Temple and Schur bounds for Fe₃ as a sulfide-bridged triangle

Sites 1, 3 are Fe³⁺ (s = 5/2); site 2 is Fe²⁺ (s = 2). H = Σ J Sᵢ·Sⱼ over 3 bonds (model values, cm⁻¹):
J = 200 on 1–3
J = 100 on 1–2
J = 70 on 2–3
Bound E(S), the lowest energy of total spin S, and find the ground state's spin.

Bounds are rounded outwards (lower ones down, upper ones up), and the terms of Schur's sum are rounded up. Errors and differences come from the printed numbers.

With S(…) summing spins, H is H₀ = 200 S₁·S₃ + 70 S(1,3)·S₂ plus V = 30 S₁·S₂. If S(1,3) has spin a, H₀ has Kambe's levels ε = 65 a(a+1) + 35 S(S+1) − 1960. Also 30 S₁·S₂ ≥ −30×2×(5/2 + 1) = −210.

By Weyl, a sector's nth level is at least its nth ε − 210; ρ is this bound for n = 2. Its first Kambe state has ⟨H⟩ = η ≥ E, where each bond of V adds J × projection factors × the dot product of the groups it joins. V's squared elements w to other states follow from 6j symbols, and only nonzero ones are listed. Temple gives E ≥ η − Σw/(ρ − η) if η < ρ. The Schur complement gives E ≥ L if L < ρ and Σ w/(ε − 210 − L) ≤ η − L.

S = 1, 3 multiplets: a = 1 at ε = −1760, 2 at −1500, 3 at −1110.
  η = −1760 + 30×(1/2)×(−3) = −1805, and ρ = −1710.
  To a = 2 at −1500: w = 30²×24/5 = 4320
  Temple: E ≥ −1805 − 4320/95 ≥ −1850.5.
  Schur: L = −1838.6 works, as 4320/128.6 ≤ 33.6 ≤ 33.6.

S = 2, 5 multiplets: a = 0 at ε = −1750, 1 at −1620, 2 at −1360, 3 at −970, …
  η = −1750 + 0 = −1750, and ρ = −1830.
  To a = 1 at −1620: w = 30²×35/2 = 15750
  Temple fails, as η ≥ ρ.
  Schur: L = −1921.8 works, as 15750/91.8 ≤ 171.57 ≤ 171.8.

S = 0, 1 multiplet: a = 2 at ε = −1570.
  η = −1570 + 30×(1/2)×(−6) = −1660, which is E.

Diagonalization certifies −1822.732 ≤ E(1) ≤ −1822.731. Errors from that upper end, relative to η − E ≈ −1805 + 1822.731 = 17.731, with Schur and Ritz keeping the lowest Kambe states exactly:
  Weyl: ≥ −1970 (831%)
  Temple: ≥ −1850.5 (157%)
  1 state: ≥ −1838.6 (89%), ≤ −1805 (100%)
  2 states: ≥ −1822.782 (0.29%), ≤ −1822.45 (1.6%)

For other spins Weyl gives E(3) ≥ −1620 from a = 1, E(4) ≥ −1080 from a = 2, E(5) ≥ −340 from a = 3, and no less for the rest. That leaves S = 1 and 2 open. With every sector diagonalized, E(2) ≤ −1837.9 and any other spin has E ≥ −1822.732, so 2 is lowest, by at least 15.168 cm⁻¹.